A sum of squares for the transverse-field Ising model on a graph of eight sites and twelve bonds

Each site has a spin ½ with Pauli matrices X, Y, Z, and a string is a product of these. Enclose the lowest eigenvalue E₀ of
  (a) H = −Z₁Z₂ − Z₁Z₃ − Z₂Z₄ − Z₂Z₅ − Z₃Z₆ − Z₃Z₇ − Z₃Z₈ − Z₄Z₇ − Z₅Z₈ − Z₆Z₇ − Z₆Z₈ − Z₇Z₈ − 4X₁ − 4X₂ − 4X₃ − 4X₄ − 4X₅ − 4X₆ − 4X₇ − 4X₈
  (b) H = Z₁Z₂ + Z₁Z₃ + Z₂Z₄ + Z₂Z₅ + Z₃Z₆ + Z₃Z₇ + Z₃Z₈ + Z₄Z₇ + Z₅Z₈ + Z₆Z₇ + Z₆Z₈ + Z₇Z₈ − X₁ − X₂ − X₃ − X₄ − X₅ − X₆ − X₇ − X₈

Bounds are rounded outwards (lower ones down, upper ones up). Unless stated otherwise, percentages come from the rounded numbers as printed.

(a) Giving each term its own lowest eigenvalue, E₀ ≥ −44. The aim is to write the energy as a constant plus squares A†A, whose means cannot be negative. H is unchanged by the site permutations (1 4 5)(3 7 8) and (1 4)(3 7). Average the ground state over the group that these generate, and write ≃ between operators that then have equal means. Then H ≃ −3Z₁Z₂ − 3Z₁Z₃ − 3Z₃Z₆ − 3Z₃Z₇ − 12X₁ − 4X₂ − 12X₃ − 4X₆. In A†A, two strings with real coefficients leave a cross term only if they commute, and a relative factor i reverses that. Take
  A₁ = 4 − Z₁Z₂ − Z₁Z₃ − 4X₁
    A₁² = 34 − 8Z₁Z₂ − 8Z₁Z₃ − 32X₁ + 2Z₂Z₃
  A₂ = 5Z₂ − Z₈ − 5iY₂
    A₂†A₂ = 51 − 10Z₂Z₈ − 50X₂ ≃ 51 − 10Z₂Z₃ − 50X₂
  A₃ = Z₃ − 6Z₆ + Z₇ + Z₈ + 6iY₆
    A₃†A₃ = 75 − 12Z₃Z₆ + 2Z₃Z₇ + 2Z₃Z₈ − 12Z₆Z₇ − 12Z₆Z₈ − 72X₆ + 2Z₇Z₈ ≃ 75 − 36Z₃Z₆ + 6Z₃Z₇ − 72X₆
  A₄ = 6Z₃ − Z₆ − Z₇ − Z₈ − 6iY₃
    A₄†A₄ = 75 − 12Z₃Z₆ − 12Z₃Z₇ − 12Z₃Z₈ − 72X₃ + 2Z₆Z₇ + 2Z₆Z₈ + 2Z₇Z₈ ≃ 75 − 8Z₃Z₆ − 22Z₃Z₇ − 72X₃
Let W = 15A₁² + 3A₂†A₂ + 2A₃†A₃ + 6A₄†A₄, and compare it with the energy term by term:
operator | coefficient in W | in 40H
Z₁Z₂ | 15·(−8) = −120 | −120
Z₁Z₃ | 15·(−8) = −120 | −120
Z₃Z₆ | 2·(−36) + 6·(−8) = −120 | −120
Z₃Z₇ | 2·6 + 6·(−22) = −120 | −120
X₁ | 15·(−32) = −480 | −480
X₂ | 3·(−50) = −150 | −160
X₃ | 6·(−72) = −432 | −480
X₆ | 2·(−72) = −144 | −160
Z₂Z₃ | 15·2 + 3·(−10) = 0 | 0
1 | 15·34 + 3·51 + 2·75 + 6·75 = 1263 | 0
So 40H ≃ W − 1263 − 10X₂ − 48X₃ − 16X₆. As ⟨W⟩ ≥ 0 and no string's mean exceeds 1 in size, E₀ ≥ (−1263 − 10 − 48 − 16)/40 = −33.425.

For an upper bound, take these blocks side by side (unnormalized, with Z = 1 on ↑):
  5|↑↑↑⟩ + 4|↑↑↓⟩ + 4|↑↓↑⟩ + 4|↑↓↓⟩ + 4|↓↑↑⟩ + 4|↓↑↓⟩ + 4|↓↓↑⟩ + 5|↓↓↓⟩ on sites 1, 2 and 5, with ⟨X₁⟩ = ⟨X₂⟩ = ⟨X₅⟩ = 72/73, ⟨Z₁⟩ = ⟨Z₂⟩ = ⟨Z₅⟩ = 0, ⟨Z₁Z₂⟩ = ⟨Z₂Z₅⟩ = 9/73
  4|↑↑↑⟩ + 3|↑↑↓⟩ + 3|↑↓↑⟩ + 3|↑↓↓⟩ + 3|↓↑↑⟩ + 3|↓↑↓⟩ + 3|↓↓↑⟩ + 4|↓↓↓⟩ on sites 3, 6 and 7, with ⟨X₃⟩ = ⟨X₆⟩ = ⟨X₇⟩ = 42/43, ⟨Z₃⟩ = ⟨Z₆⟩ = ⟨Z₇⟩ = 0, ⟨Z₃Z₆⟩ = ⟨Z₃Z₇⟩ = ⟨Z₆Z₇⟩ = 7/43
  |↑⟩ + |↓⟩ on site 4, with ⟨X₄⟩ = 1, ⟨Z₄⟩ = 0
  |↑⟩ + |↓⟩ on site 8, with ⟨X₈⟩ = 1, ⟨Z₈⟩ = 0
A term's mean is the product of its parts' means in the blocks. This gives ⟨H⟩ = −9/73 − 9/73 − 7/43 − 7/43 − 7/43 − 4·(72/73) − 4·(72/73) − 4·(42/43) − 4 − 4·(72/73) − 4·(42/43) − 4·(42/43) − 4 ≤ −32.2914.

Hence −33.425 ≤ E₀ ≤ −32.2914, a gap of 3.5% of the trial energy's depth below the spectrum's mean (at 0). Numerically (uncertified) E₀ ≈ −32.8775, so the upper bound has 52% of the slack. Of the unrounded lower bound's slack in the ground state, in shares rounded to add up, the squares in turn hold 36%, 25%, 2%, 22%, and the leftover terms 15%.

(b) Term by term, E₀ ≥ −20. Average as before. Then H ≃ 3Z₁Z₂ + 3Z₁Z₃ + 3Z₃Z₆ + 3Z₃Z₇ − 3X₁ − X₂ − 3X₃ − X₆. Take
  A₁ = 9 + 4Z₄Z₇ + 3Z₇Z₈ − 6X₇ + 2iY₆Z₇ − Z₁Z₇ − 2Z₂Z₇
    A₁†A₁ = 151 + 72Z₄Z₇ + 54Z₇Z₈ − 108X₇ − 18Z₁Z₇ − 36Z₂Z₇ + 24Z₄Z₈ − 8Z₁Z₄ − 16Z₂Z₄ − 6Z₁Z₈ − 12Z₂Z₈ − 24Y₆Y₇ + 4Z₁Z₂ ≃ 151 + 72Z₁Z₃ + 54Z₃Z₇ − 108X₃ − 48Z₂Z₃ − 8Z₁Z₄ − 12Z₁Z₂ − 24Y₃Y₆
  A₂ = 2 − 4X₂ + iZ₁Y₂ + iZ₂Y₄ + 2iY₂Z₅
    A₂†A₂ = 26 − 16X₂ + 8Z₁Z₂ − 8Y₂Y₄ + 16Z₂Z₅ + 4Z₁Z₅ ≃ 26 − 16X₂ + 24Z₁Z₂ − 8Y₁Y₂ + 4Z₁Z₄
  A₃ = 9 + 6Z₁Z₂ + 4Z₁Z₃ − 8X₁ − iZ₁Y₂
    A₃†A₃ = 198 + 108Z₁Z₂ + 72Z₁Z₃ − 144X₁ + 48Z₂Z₃ − 12X₂ + 16Y₁Y₂
  A₄ = 6Z₃ + 6Z₆ + 3Z₇ + 3Z₈ − 3iY₃ − 4iY₆
    A₄†A₄ = 115 + 72Z₃Z₆ + 36Z₃Z₇ + 36Z₃Z₈ − 36X₃ + 36Z₆Z₇ + 36Z₆Z₈ − 48X₆ + 18Z₇Z₈ + 24Y₃Y₆ ≃ 115 + 144Z₃Z₆ + 90Z₃Z₇ − 36X₃ − 48X₆ + 24Y₃Y₆
Let W = A₁†A₁ + 2A₂†A₂ + A₃†A₃ + A₄†A₄:
operator | in W | in 48H
Z₁Z₂ | −12 + 2·24 + 108 = 144 | 144
Z₁Z₃ | 72 + 72 = 144 | 144
Z₃Z₆ | 144 | 144
Z₃Z₇ | 54 + 90 = 144 | 144
X₁ | −144 | −144
X₂ | 2·(−16) − 12 = −44 | −48
X₃ | −108 − 36 = −144 | −144
X₆ | −48 | −48
Z₂Z₃ | −48 + 48 = 0 | 0
Z₁Z₄ | −8 + 2·4 = 0 | 0
Y₃Y₆ | −24 + 24 = 0 | 0
Y₁Y₂ | 2·(−8) + 16 = 0 | 0
1 | 151 + 2·26 + 198 + 115 = 516 | 0
So 48H ≃ W − 516 − 4X₂. Thus E₀ ≥ (−516 − 4)/48 = −65/6 ≥ −10.8334.

For an upper bound, take these blocks side by side:
  2|↑↑⟩ + 4|↑↓⟩ + |↓↑⟩ + |↓↓⟩ on sites 1 and 3, with ⟨X₁⟩ = 6/11, ⟨Z₁⟩ = ⟨X₃⟩ = 9/11, ⟨Z₃⟩ = ⟨Z₁Z₃⟩ = −6/11
  |↑↑↑⟩ + |↑↑↓⟩ + |↑↓↑⟩ + |↑↓↓⟩ + 4|↓↑↑⟩ + 7|↓↑↓⟩ + 3|↓↓↑⟩ + 2|↓↓↓⟩ on sites 2, 4 and 7, with ⟨X₂⟩ = 16/41, ⟨Z₂⟩ = −37/41, ⟨X₄⟩ = 28/41, ⟨X₇⟩ = 36/41, ⟨Z₇⟩ = −14/41, ⟨Z₂Z₄⟩ = −26/41, ⟨Z₄Z₇⟩ = −19/41
  3|↑↑↑⟩ + 6|↑↑↓⟩ + 2|↑↓↑⟩ + 2|↑↓↓⟩ + 2|↓↑↑⟩ + 2|↓↑↓⟩ + 2|↓↓↑⟩ + |↓↓↓⟩ on sites 5, 6 and 8, with ⟨X₅⟩ = ⟨X₆⟩ = 8/11, ⟨Z₅⟩ = ⟨Z₆⟩ = 20/33, ⟨X₈⟩ = 28/33, ⟨Z₈⟩ = −4/11, ⟨Z₅Z₈⟩ = ⟨Z₆Z₈⟩ = −5/11
This gives ⟨H⟩ = (9/11)·(−37/41) − 6/11 − 26/41 + (−37/41)·(20/33) + (−6/11)·(20/33) + (−6/11)·(−14/41) + (−6/11)·(−4/11) − 19/41 − 5/11 + (20/33)·(−14/41) − 5/11 + (−14/41)·(−4/11) − 6/11 − 16/41 − 9/11 − 28/41 − 8/11 − 8/11 − 36/41 − 28/33 ≤ −9.4840.

Hence −10.8334 ≤ E₀ ≤ −9.4840, a gap of 14% of the trial energy's depth below the spectrum's mean (at 0). Numerically E₀ ≈ −10.1986, so the upper bound has 53% of the slack. The squares hold 40%, 15%, 27%, 14%, and the leftover terms 4%.